Two equal rooms joined by one door

The hard box 0 < x < 14, 0 < y < 11 has a thin hard wall at x = 7, open for 1 < y < 3. Bound the lowest levels of the continuum −∇².

Bounds, including those on the lowest level's shift, are rounded outwards (lower ones down, upper ones up). Gaps and the shift come from the printed numbers.

Without the wall, the first levels are 317π²/23716 = 0.1319 and 170π²/5929 = 0.2829875. With the door shut, the first is 170π²/5929 = 0.2829875. At energy E, the mode sin qy with q = mπ/11 has κ = √(q² − E), and with unit value at the wall and zero at both ends, its slope drops there by D = 2κ coth 7κ.

Weinstein's method lowers the levels by relaxing ψ = 0 on the wall to the single condition ∫gψ dy = 0. Take g = 1 on (0, 0.75), 5 on (0.75, 1), 12 on (3, 3.25) and 3 on (3.25, 11), so that G = ∫g sin qy dy = [1 + 4 cos(3q/4) − 5 cos(q) + 12 cos(3q) − 9 cos(13q/4) − 3 cos(11q)]/q. At E = 0.267:

m | κ | D | G | G²/D ≤
1 | 0.43062i | −6.731 | 19.5237 | −56.62
2 | 0.24345 | 0.5202 | −3.046 | 17.84
3 | 0.6834 | 1.367 | 2.644 | 5.12
4 | 1.019 | 2.038 | −4.727 | 10.97
5 | 1.331 | 2.662 | 0.604 | 0.14
6 | 1.634 | 3.268 | −1.154 | 0.41
7 | 1.9313 | 3.863 | 4.543 | 5.35
8 | 2.2256 | 4.451 | 3.091 | 2.15
9 | 2.518 | 5.036 | 4.991 | 4.95
10 | 2.809 | 5.618 | 0.590 | 0.07

The later terms add at most 8.81, for a total of at most −0.81. A negative total means that the constraint removes the one level below E, so λ₁ ≥ 0.267. From above, let ψ solve −∇²ψ = Eψ in each room. Across the door it is piecewise linear, with 0 at the ends and 5 at 1.5, 6 at 2 and 6 at 2.5. Its transform is F = [−10 sin(q) + 8 sin(3q/2) + 2 sin(2q) + 12 sin(5q/2) − 12 sin(3q)]/q². At E = 0.279:

m | κ | D | F | F²D ≤
1 | 0.4443344i | −28.43 | 4.617 | −606.0
2 | 0.2174 | 0.4783 | 7.536 | 27.2
3 | 0.6746 | 1.3494 | 7.7720 | 81.6
4 | 1.013 | 2.026 | 5.437 | 59.9
5 | 1.3267 | 2.653 | 1.631 | 7.1
6 | 1.630 | 3.260 | −2.090 | 14.3
7 | 1.928 | 3.856 | −4.404 | 74.8
8 | 2.223 | 4.446 | −4.744 | 100.1
9 | 2.5155 | 5.031 | −3.426 | 59.1
10 | 2.8067 | 5.613 | −1.370 | 10.6

The later terms add at most 80.8, for a total of at most −90.5. This has the sign of ∫|∇ψ|² − Eψ², so λ₁ ≤ 0.279. With several functions of each kind the sums become matrices, whose negative eigenvalues count the levels. The first row below starts afresh, with a constant g on each piece of wall and a single hat function in each door, and later rows subdivide these, most finely near the wall's tips. Levels that the first row already fixes to within 0.05% are left out.

functions g, ψ | λ₁ | λ₃ | λ₅ | λ₁'s gap/shift | time
2, 1 | 0.258 to 0.280 | 0.401 to 0.517 | 0.739 to 0.863 | 406% | 0.1 s
7, 5 | 0.2754 to 0.2780 | 0.497 to 0.513 | 0.839 to 0.851 | 48% | 0.2 s
14, 9 | 0.27728 to 0.27765 | 0.5103 to 0.5122 | 0.8457 to 0.8485 | 6.8% | 0.2 s
29, 19 | 0.277524 to 0.277563 | 0.5117 to 0.5120 | 0.8473 to 0.8477 | 0.72% | 0.3 s

The shift of λ₁ from the shut room is 0.005424 to 0.005464, and the table divides by the first. This shift is also the splitting from the lowest odd state, since that ignores the door.